A ring of 15 squares around 2/5 of a flux quantum

A B C D E F ·
G ○ ○ ○ ○ H ·
I J K L M N O

A flux f = 2/5 threads the hole ○, and the lettered unit squares are field-free, with Neumann walls. Bound the lowest eigenvalue λ₁ of the continuum magnetic Laplacian.

Bounds, including those on the difference between two levels, are rounded outwards (lower ones down, upper ones up). Gaps and that difference come from the printed bounds.

For an upper bound, let ψ have constant modulus, and let its phase change only across the strips from the hole to the outside: B, C, D, E, G, H, J, K, L and M of length 1. They add like resistors, to Σ1/length = 10, so λ₁ ≤ (4π/5)²/(15×10) ≤ 0.0422.

From below, split ψ into its means on the squares and a remainder, which costs at least π². That gives 1/λ₁ ≤ 1/a + 1/π², where a is the lowest level of the squares' graph Laplacian, with the phase 4π/5 on IJ. Less 0.0297, that matrix has these Gaussian pivots:

square | neighbours | diagonal | pivot
A | B G | 1.9703 | 1.970
B | A C | 1.9703 | 1.463
C | B D | 1.9703 | 1.287
D | C E | 1.9703 | 1.193
E | D F | 1.9703 | 1.132
F | E H | 1.9703 | 1.087
G | A I | 1.9703 | 1.050
H | F N | 1.9703 | 1.018
I | G J | 1.9703 | 0.988
J | I K | 1.9703 | 0.958
K | J L | 1.9703 | 0.927
L | K M | 1.9703 | 0.891
M | L N | 1.9703 | 0.848
N | H M O | 2.9703 | 1.032
O | N | 0.9703 | 0.00094

All 15 are positive, so a > 0.0297 and λ₁ ≥ 0.0296. On Crouzeix–Raviart triangles of diameter h:

h | edges | Liu's bound | linear Ritz | gap/Ritz | time
1 | 105 | 0.0320 | 0.0369 | 13% | 20 ms
1/2 | 390 | 0.0332 | 0.0352 | 5.7% | 30 ms
1/4 | 1500 | 0.03376 | 0.03453 | 2.2% | 70 ms
1/8 | 5880 | 0.03398 | 0.03429 | 0.90% | 0.3 s

Given Liu's bound on a higher level, Lehmann–Goerisch with quartic elements encloses two.

f | graph bound | given | λ₁ | λ₂ | strips' bound
1/12 | 0.00129 | λ₃ ≥ 0.26 | 0.001497 to 0.001498 | 0.1683 to 0.1684 | π²/5400 ≤ 0.00183
1/6 | 0.00520 | λ₃ ≥ 0.291 | 0.005983 to 0.005985 | 0.1437 to 0.1438 | π²/1350 ≤ 0.00732
1/4 | 0.0116 | λ₃ ≥ 0.328 | 0.01343 to 0.01344 | 0.1183 to 0.1184 | π²/600 ≤ 0.0165
1/3 | 0.0206 | λ₃ ≥ 0.366 | 0.02381 to 0.02382 | 0.09449 to 0.09450 | 2π²/675 ≤ 0.0293
2/5 | 0.0296 | λ₃ ≥ 0.394 | 0.03412 to 0.03413 | 0.07715 to 0.07716 | 8π²/1875 ≤ 0.0422
5/12 | 0.0320 | λ₃ ≥ 0.401 | 0.03695 to 0.03697 | 0.07310 to 0.07312 | π²/216 ≤ 0.0457
1/2 | 0.0432 | λ₃ ≥ 0.419 | 0.04960 to 0.04962 | 0.05769 to 0.05770 | π²/150 ≤ 0.0658

At f = 1/2 they avoid crossing by 0.00807 to 0.00810, and the lower quartic state has these probabilities, in percent and uncertified:

 0.1  0.7  2.6  5.4  8.6 11.0    ·
 0.3    ○    ○    ○    ○ 12.4    ·
 1.4  3.1  6.0  9.0 11.6 13.3 14.5